Ground-state bootstrap of a soft mode with two components

On the whole of ℝ², with ħ = 1, H = ½(p_x² + p_y²) + V and
  V = (x² + y²) + 0.25(x² + y²)² − 3x²y² + 0.1(x² + y²)³ − xy.
Bound the ground energy E₀ on both sides.

Bounds, including derived ones, are rounded outwards (lower ones down, upper ones up). Widths, growth factors and percentages come from the printed numbers, and keep two significant digits.

Expanded, V = 0.1x⁶ + 0.3x⁴y² + 0.3x²y⁴ + 0.1y⁶ + 0.25x⁴ − 2.5x²y² + 0.25y⁴ + x² − xy + y². The ground state is invariant under (x, y) → (−x, −y) and (x, y) → (y, x). The partial derivatives of V are
  V_x = 0.6x⁵ + 1.2x³y² + 0.6xy⁴ + x³ − 5xy² + 2x − y
  V_y = 0.6x⁴y + 1.2x²y³ + 0.6y⁵ − 5x²y + y³ − x + 2y
Stationarity, ⟨[H, O]⟩ = 0, gives
  O = xp_x: ⟨p_x²⟩ = 0.6⟨x⁶⟩ + 1.2⟨x⁴y²⟩ + 0.6⟨x²y⁴⟩ + ⟨x⁴⟩ − 5⟨x²y²⟩ + 2⟨x²⟩ − ⟨xy⟩
So E₀ = ⟨ε⟩, with ε = 0.4x⁶ + 1.2x⁴y² + 1.2x²y⁴ + 0.4y⁶ + 0.75x⁴ − 7.5x²y² + 0.75y⁴ + 2x² − 2xy + 2y².

Every state has ⟨O†O⟩ ≥ 0, and the ground state also has ⟨O†[H, O]⟩ ≥ 0, as O cannot lower its energy. For O = ∂_x + W, with a polynomial W, these are ⟨P⟩ ≥ 0 and ⟨N⟩ ≥ 0, where
  P = xV_x + W² − W_x, N = ½V_xx − 2WV_x + 0.5|∇W|², and likewise in the other variables.

From below:
  O = ∂_x + 1.27x − 0.522y + 0.362x³ + 0.054x²y − 0.66xy² + 0.062y³: P₁ = 0.731044x⁶ + 0.039096x⁵y + 0.725076x⁴y² − 0.026392x³y³ + 1.042296x²y⁴ − 0.08184xy⁵ + 0.003844y⁶ + 1.91948x⁴ − 0.240768x³y − 6.732776x²y² + 0.84652xy³ − 0.064728y⁴ + 2.5269x² − 2.43388xy + 0.932484y² − 1.27
  O = ∂_y − 0.522x + 1.27y + 0.062x³ − 0.66x²y + 0.054xy² + 0.362y³: P₂ = 0.003844x⁶ − 0.08184x⁵y + 1.042296x⁴y² − 0.026392x³y³ + 0.725076x²y⁴ + 0.039096xy⁵ + 0.731044y⁶ − 0.064728x⁴ + 0.84652x³y − 6.732776x²y² − 0.240768xy³ + 1.91948y⁴ + 0.932484x² − 2.43388xy + 2.5269y² − 1.27
  ε − 0.5P₁ − 0.5P₂ = 0.032556x⁶ + 0.021372x⁵y + 0.316314x⁴y² + 0.026392x³y³ + 0.316314x²y⁴ + 0.021372xy⁵ + 0.032556y⁶ − 0.177376x⁴ − 0.302876x³y − 0.767224x²y² − 0.302876xy³ − 0.177376y⁴ + 0.270308x² + 0.43388xy + 0.270308y² + 1.27
This equals 1.264 + Σ vᵀGv, where the positive pivots of G's Gaussian elimination show that it is a sum of squares:
  v = (x², 1), G = [0.001244, −0.001846; −0.001846, 0.006], pivots ≈ 0.0012, 0.0033
  v = (y³, xy², x²y, x³, y, x), G = [0.032556, 0.010686, 0.07259, 0.00944, −0.088688, −0.05364; 0.010686, 0.171134, 0.003756, 0.07252, −0.097798, −0.1926; 0.07259, 0.003756, 0.171274, 0.010686, −0.191012, −0.09799; 0.00944, 0.07252, 0.010686, 0.032556, −0.053448, −0.08931; −0.088688, −0.097798, −0.191012, −0.053448, 0.270308, 0.21694; −0.05364, −0.1926, −0.09799, −0.08931, 0.21694, 0.274], pivots ≈ 0.033, 0.17, 0.0070, 4.7×10⁻⁴, 7.9×10⁻⁵, 2.1×10⁻⁴
Hence E₀ ≥ 1.264.

From above:
  O = ∂_x + 3.5x − 0.8y − 0.1x²y + 0.1y³: N₃ = 0.12x⁷y + 0.12x⁵y³ − 0.12x³y⁵ − 0.12xy⁷ − 4.2x⁶ + 1.16x⁵y − 8.4x⁴y² + 0.72x³y³ − 4.2x²y⁴ + 1.96xy⁵ − 5.495x⁴ + 2x³y + 36.59x²y² − 8.4xy³ + 0.545y⁴ − 12.42x² + 9.5xy − 4.34y² + 7.445
  O = ∂_y − 0.8x + 3.5y + 0.1x³ − 0.1xy²: N₄ = −0.12x⁷y − 0.12x⁵y³ + 0.12x³y⁵ + 0.12xy⁷ + 1.96x⁵y − 4.2x⁴y² + 0.72x³y³ − 8.4x²y⁴ + 1.16xy⁵ − 4.2y⁶ + 0.545x⁴ − 8.4x³y + 36.59x²y² + 2xy³ − 5.495y⁴ − 4.34x² + 9.5xy − 12.42y² + 7.445
  −ε − 0.14N₃ − 0.14N₄ = 0.188x⁶ − 0.4368x⁵y + 0.564x⁴y² − 0.2016x³y³ + 0.564x²y⁴ − 0.4368xy⁵ + 0.188y⁶ − 0.057x⁴ + 0.896x³y − 2.7452x²y² + 0.896xy³ − 0.057y⁴ + 0.3464x² − 0.66xy + 0.3464y² − 2.0846
This equals −3.06 + Σ vᵀGv:
  v = (x², 1), G = [0.349, −0.5718; −0.5718, 0.9754], pivots ≈ 0.35, 0.039
  v = (y³, xy², x²y, x³, y, x), G = [0.188, −0.2184, −0.141, 0.0567, −0.0285, 0.22; −0.2184, 0.846, −0.1575, 0.022, 0.228, −1.04; −0.141, −0.1575, 0.52, −0.2184, −0.3326, 0.326; 0.0567, 0.022, −0.2184, 0.188, 0.122, −0.203; −0.0285, 0.228, −0.3326, 0.122, 0.3464, −0.33; 0.22, −1.04, 0.326, −0.203, −0.33, 1.49], pivots ≈ 0.19, 0.59, 0.24, 0.089, 0.010, 0.0068
Hence E₀ ≤ 3.06.

Give weight 1 to x and y and weight 3 to each momentum. Both conditions, for all O up to a total weight, and stationarity, for products of two such O, form a semidefinite program in the moments. Its least and greatest ⟨H⟩ bound E₀, and its duals are checked exactly. The width between the bounds is relative to the zero-point energy, E₀ − min V ≈ 1.71.

constraints | free moments | lower | upper | width | seconds
⟨V⟩ with position moments only | 9 | −0.3269 | none | — | 0.02
weight 3, without ⟨O†[H, O]⟩ ≥ 0 | 9 | 1.27 | none | — | 0.03
weight 3 (12 operators) | 12 | 1.27 | 2.58 | 0.77 | 0.07
weight 4 (21 operators) | 21 | 1.339 | 1.56 | 0.13 | 0.1
weight 5 (33 operators) | 31 | 1.3812 | 1.402 | 0.012 | 0.2
weight 6 (51 operators) | 42 | 1.38279 | 1.3844 | 9.4×10⁻⁴ | 0.4
weight 7 (75 operators) | 57 | 1.38297805 | 1.383000 | 1.3×10⁻⁵ | 1
weight 8 (105 operators) | 75 | 1.38297868 | 1.38297912 | 2.6×10⁻⁷ | 2

Trial states give E₀ ≤ 1.448 (Hartree product) and E₀ ≤ 1.38297879 (44 oscillator states a variable). The bootstrap's upper bound passes the first at weight 5.

With constraints left out at weight 6, each bound's distance from the opposite end of the best interval, [1.38297868, 1.38297879], grows by the factor in brackets:

restriction | lower | upper
momenta appear in no product | 1.3765 (×34) | 2.22 (×590)
no O above weight 3 mixes variables | 1.3756 (×39) | 1.466 (×58)
⟨O†O⟩ only without momenta | 1.23 (×810) | 1.482 (×70)
⟨O†[H, O]⟩ ≥ 0 only to weight 5, stationarity kept | 1.38252 (×2.4) | 1.3911 (×5.7)
⟨O†O⟩ only to weight 5 | 1.38220 (×4.1) | 1.3911 (×5.7)

The same constraints bound other means. The further columns are uncertified.

mean of | certified at weight 6 | a loose optimum at weight 3, without ⟨O†[H, O]⟩ ≥ 0 | Hartree product state
x² | [0.3663, 0.3687] | 0.4887 | 0.32
xy | [0.1113, 0.1140] | 0.24 | 0 within 10⁻⁴
x⁴ | [0.3576, 0.3612] | 0.6132 | 0.28
p_x² | [0.7896, 0.7911] | 0.75 | 0.79

The loose optimum has ⟨x⁴⟩/⟨x²⟩² = 2.57, while the true ratio is in [2.630, 2.692]. A Gaussian with variances 0.3 and 0.3 gives E₀ ≤ 1.4730, above the best upper bound by 5.3% of the zero-point energy. The harmonic approximation min V + ½Σω, with min V ≈ −0.327 and ω ≈ 2.62, 4.28, gives 3.123, which is provably too high.